6 to 139 fermions held together by softened gravity

N identical fermions move in the three-dimensional continuum at zero total momentum, with H = Σpᵢ²/2m + Σv(rᵢⱼ) over all pairs and v(r) = −erf(0.25r)/r. Units are ħ = m = 1. They have four spin states. Bound the bottom E of the spectrum when these hold 2 + 2 + 1 + 1, 4 + 4 + 3 + 3, 10 + 10 + 9 + 9 or 35 + 35 + 35 + 34 particles.

Bounds are rounded outwards (lower ones down, upper ones up), with each boson energy in the summary rounded up. Gaps come from the printed numbers.

Pairs. At zero total momentum H is the sum over pairs of ap² + v with a = 2/N (Hall–Post), so an even pair is above that operator's lowest even level, and an odd pair above its lowest odd one (0 if there is none). Even pairs outnumber odd ones by at most Σ(column − row) over the Young diagram whose columns are the spin populations.
Stars. H is also half the sum, over each choice of a central particle, of the others moving independently around it in ap² + v with a = 1/(N − 1) (Lévy-Leblond). They must fill its levels by Pauli's rule. Let Fₙ be the sum of the lowest n states; labels such as 1p count the levels within a partial wave. A spin state with n particles then contributes [(N − n)Fₙ + nFₙ₋₁]/2.
Upper bounds come from determinants of oscillator orbitals, the lowest being exp(−r²/2s), filled in the order x, y, z, xx, xy, xz, yy, …. With Q quanta, their internal kinetic energy is (Q + (3/2)(N − 1))/2s, and their potential energy is a sum of Talmi integrals Iₖ, the means of v in the densities r²ᵏ exp(−r²/2s). As v is concave in r², any tangent α + λr² lies above it, and that solvable problem bounds E from the same side (envelope theory).

N = 2 + 2 + 1 + 1. At a = 1/3 the even and odd levels are at least −0.1724 and −0.1158. The diagram gives 5, so at least 5 of the 15 pairs are odd, and E ≥ 10 × (−0.1724) + 5 × (−0.1158) ≥ −2.303. At a = 1/5 the lowest states are at or above −0.1932 (1s) and −0.1438 (1p ×3), so E ≥ 4 F₂ + 7 F₁ = 4 × (−0.3370) + 7 × (−0.1932) ≥ −2.701. The determinant has Q = 2 and ⟨H⟩ = 4.75/s + (39/4)I₀ + (9/2)I₁ + (3/4)I₂. At s = 6.3, I₀, I₁, … ≈ −0.2110, −0.1800, −0.1572, so ⟨H⟩ ≈ 0.754 − 2.985 and E ≤ −2.231. The tangent at r = 4.52 has α ≈ −0.2560 and λ ≈ 0.002893, so E ≤ 15α + 9.5√(12λ) ≤ −2.069.

N = 4 + 4 + 3 + 3. At a = 1/7 the even and odd levels are at least −0.2052 and −0.1609. The diagram gives 1, so at least 45 of the 91 pairs are odd, and E ≥ 46 × (−0.2052) + 45 × (−0.1609) ≥ −16.68. At a = 1/13 the lowest states are at or above −0.2237 (1s) and −0.1886 (1p ×3), so E ≥ 10 F₄ + 15 F₃ + 3 F₂ = 10 × (−0.7895) + 15 × (−0.6009) + 3 × (−0.4123) ≥ −18.15. The determinant has Q = 10 and ⟨H⟩ = 14.75/s + (147/4)I₀ + (77/2)I₁ + (63/4)I₂. At s = 3.58, I₀, I₁, … ≈ −0.2345, −0.2103, −0.1906, so ⟨H⟩ ≈ 4.120 − 19.716 and E ≤ −15.59. The tangent at r = 3.8 has α ≈ −0.26683 and λ ≈ 0.0035187, so E ≤ 91α + 29.5√(28λ) ≤ −15.02.

N = 10 + 10 + 9 + 9. At a = 1/19 the even and odd levels are at least −0.2331 and −0.2029. The diagram gives −107, so at least 405 of the 703 pairs are odd, and E ≥ 298 × (−0.2331) + 405 × (−0.2029) ≥ −151.7. At a = 1/37 the lowest states are at or above −0.2462 (1s), −0.2236 (1p ×3), −0.2035 (2s) and −0.2020 (1d ×5), so E ≥ 28 F₁₀ + 39 F₉ + 9 F₈ = 28 × (−2.1305) + 39 × (−1.9285) + 9 × (−1.7265) ≥ −150.5. The determinant has Q = 56 and ⟨H⟩ = 55.75/s + (10697/64)I₀ + (4569/16)I₁ + (1439/32)I₂ + (2125/16)I₃ + (4641/64)I₄. At s = 2, I₀, I₁, … ≈ −0.2523, −0.2355, −0.2207, −0.2076, −0.1960, so ⟨H⟩ ≈ 27.9 − 161.1 and E ≤ −133.2. The tangent at r = 3.31 has α ≈ −0.2724 and λ ≈ 0.003961, so E ≤ 703α + 111.5√(76λ) ≤ −130.3.

N = 35 + 35 + 35 + 34. At a = 2/139 the even and odd levels are at least −0.2556 and −0.2385. The diagram gives −2139, so at least 5865 of the 9591 pairs are odd, and E ≥ 3726 × (−0.2556) + 5865 × (−0.2385) ≥ −2352. At a = 1/138 the lowest states are at or above −0.2631 (1s), −0.2507 (1p ×3), −0.2390 (2s), −0.2386 (1d ×5), −0.2275 (2p ×3), −0.2268 (1f ×7), −0.2166 (3s), −0.2162 (2d ×5) and −0.2153 (1g ×9), so E ≥ 156 F₃₅ + 105 F₃₄ + 17 F₃₃ = 156 × (−7.9526) + 105 × (−7.7373) + 17 × (−7.5220) ≥ −2181. The determinant has Q = 416 and ⟨H⟩ = 311.5/s + ⟨V⟩. At s = 0.975, ⟨H⟩ ≈ 319.5 − 2307.9 and E ≤ −1988. The tangent at r = 2.86 has α ≈ −0.2763 and λ ≈ 0.004364, so E ≤ 9591α + 623√(278λ) ≤ −1963.

Summary. The first bound puts every pair in the even level. The gap is between the best lower bound and the upper one, relative to the size of the lower bound.
N | no Pauli rule | parity | stars | upper bound | gap
2 + 2 + 1 + 1 | −2.586 | −2.303 | −2.701 | −2.231 | 3.1% (parity)
4 + 4 + 3 + 3 | −18.68 | −16.68 | −18.15 | −15.59 | 6.5% (parity)
10 + 10 + 9 + 9 | −163.9 | −151.7 | −150.5 | −133.2 | 11% (stars)
35 + 35 + 35 + 34 | −2452 | −2352 | −2181 | −1988 | 8.8% (stars)
Subtracting the energy of a Gaussian state of as many bosons proves that antisymmetry costs at least −2.303 + 2.575 = 0.272 for N = 6, −16.68 + 18.64 = 1.96 for N = 14, −150.5 + 163.7 = 13.2 for N = 38 and −2181 + 2450 = 269 for N = 139.